A one-dimensional cluster A₂B₂ with contact forces

The real line holds two bosons A of mass 3 and two bosons B of mass 1. H = Σpᵢ²/2mᵢ + Σgᵢⱼδ(xᵢ − xⱼ) over six pairs (ħ = 1), where g(AA) = −1, g(AB) = −4 and g(BB) = −1. Is A₂B₂ stable, and where is the bottom E of its spectrum?

Decimal bounds, including those on the margin of stability, are rounded outwards (lower ones down, upper ones up). Percentages come from the printed bounds.

A pair of reduced mass μ has the cusp exp(−κ|x|), with κ = −μg: κ(AA) = 1 × 3/2 = 3/2, κ(AB) = 4 × 3/4 = 3 and κ(BB) = 1 × 1/2 = 1/2. So A₂ is bound at −½ × 3/2 × 1 = −3/4, AB is bound at −½ × 3 × 4 = −6 and B₂ is bound at −½ × 1/2 × 1 = −1/4.

Hall–Post: the internal kinetic energy is the sum of the pairs' relative ones with weights (mᵢ + mⱼ)/8, and each weight divides that pair's energy. That gives E ≥ −(3/4)/(3/4) − 4 × 6/(1/2) − (1/4)/(1/4) = −50.

Barta: E is at least the least Hψ/ψ of any positive ψ. The product ψ of the six cusps cancels every δ, and decays in each gap at the rate a = Σκ of the pairs spanning it. With vᵢ = −∂ᵢ ln ψ/mᵢ, the four orderings up to reflection have
ordering | a | v | Hψ/ψ = −Σ½mv² | probability
AABB | 15/2, 12, 13/2 | −5/2, −3/2, 11/2, 13/2 | −75/8 − 27/8 − 121/8 − 169/8 = −49 | 65/261
ABAB | 15/2, 8, 13/2 | −5/2, −1/2, 1/2, 13/2 | −75/8 − 1/8 − 3/8 − 169/8 = −31 | 65/174
ABBA | 15/2, 8, 15/2 | −5/2, −1/2, 1/2, 5/2 | −75/8 − 1/8 − 1/8 − 75/8 = −19 | 169/1044
BAAB | 13/2, 8, 13/2 | −13/2, −1/2, 1/2, 13/2 | −169/8 − 3/8 − 3/8 − 169/8 = −43 | 25/116
The least value, in AABB, proves E ≥ −49. The probabilities go as 1/Πa, halved for ABBA and BAAB with no separate mirror image, and averaging gives E ≤ −3143/87 ≤ −36.1264.

The v need not be a gradient. Squaring ∂ᵢ + mᵢvᵢ proves E ≥ −max Σ½mv² whenever the separation speeds of two neighbours, before and after their exchange, add up to at least −2g: 2 for AA, 8 for AB and 2 for BB. The optimum rounds to this, with v reversed and negated in mirror images.
ordering | v | Σ½mv²
AABB | −2.24, −1.24, 4.74, 5.74 | 37.5404
ABAB | −3.16, −0.72, 1.3, 6.28 | 37.4918
ABBA | −3.52, −0.5, 0.5, 3.52 | 37.4212
BAAB | −6.06, −0.5, 0.5, 6.06 | 37.4736
In ABAB, for instance, AB has 2.44 + 5.56 = 8 with BAAB, BA has 2.02 + 5.98 = 8 with AABB and AB has 4.98 + 3.02 = 8 with ABBA. Hence E ≥ −37.5404.

For an upper bound, let the rate in a gap depend freely on the two groups that it separates: a = 8.4 for A–AB₂, 6.2 for B–A₂B, 11.2 for A₂–B₂ and 8.9 for AB–AB.
ordering | probability | v | Σ½mv² | contacts Σga
AABB | 0.2797 | −2.8, −14/15, 5, 6.2 | 44.79 | −8.4 − 44.8 − 6.2 = −59.4
ABAB | 0.3520 | −2.8, −0.5, 0.9, 6.2 | 32.32 | −33.6 − 35.6 − 24.8 = −94
ABBA | 0.1299 | −2.8, −0.5, 0.5, 2.8 | 23.77 | −33.6 − 8.9 − 33.6 = −76.1
BAAB | 0.2384 | −6.2, −0.9, 0.9, 6.2 | 40.87 | −24.8 − 8.9 − 24.8 = −58.5
The unrounded entries give E ≤ −36.7981, and sums of 3, 8 and 24 such functions, with identical particles told apart and then symmetrized, give −36.9083, −37.0202 and −37.0453 (1.4 s).

Against E ≤ −37.0453, relative gaps are 35% for Hall–Post, 32% for Barta and 1.2% for the unrounded v, whose bound is −37.4958 (10 ms). Uncertified, the optimum's multipliers (and the trial state) give probability 0.328 (0.350) to ABAB, 0.319 (0.295) to AABB and 0.256 (0.241) to BAAB, the trial state's three likeliest orderings, while ⟨δ⟩ is 4.08 (4.37) for AA, 4.25 (4.18) for AB and 2.91 (2.89) for BB.

The same bound on the fragments gives thresholds of at least −16.8534 for B + A₂B, at least −13.9066 for A + AB₂, −12 for AB + AB and −1 for A₂ + B₂. So A₂B₂ is stable, by at least 20.1919, or about 55% of |E|.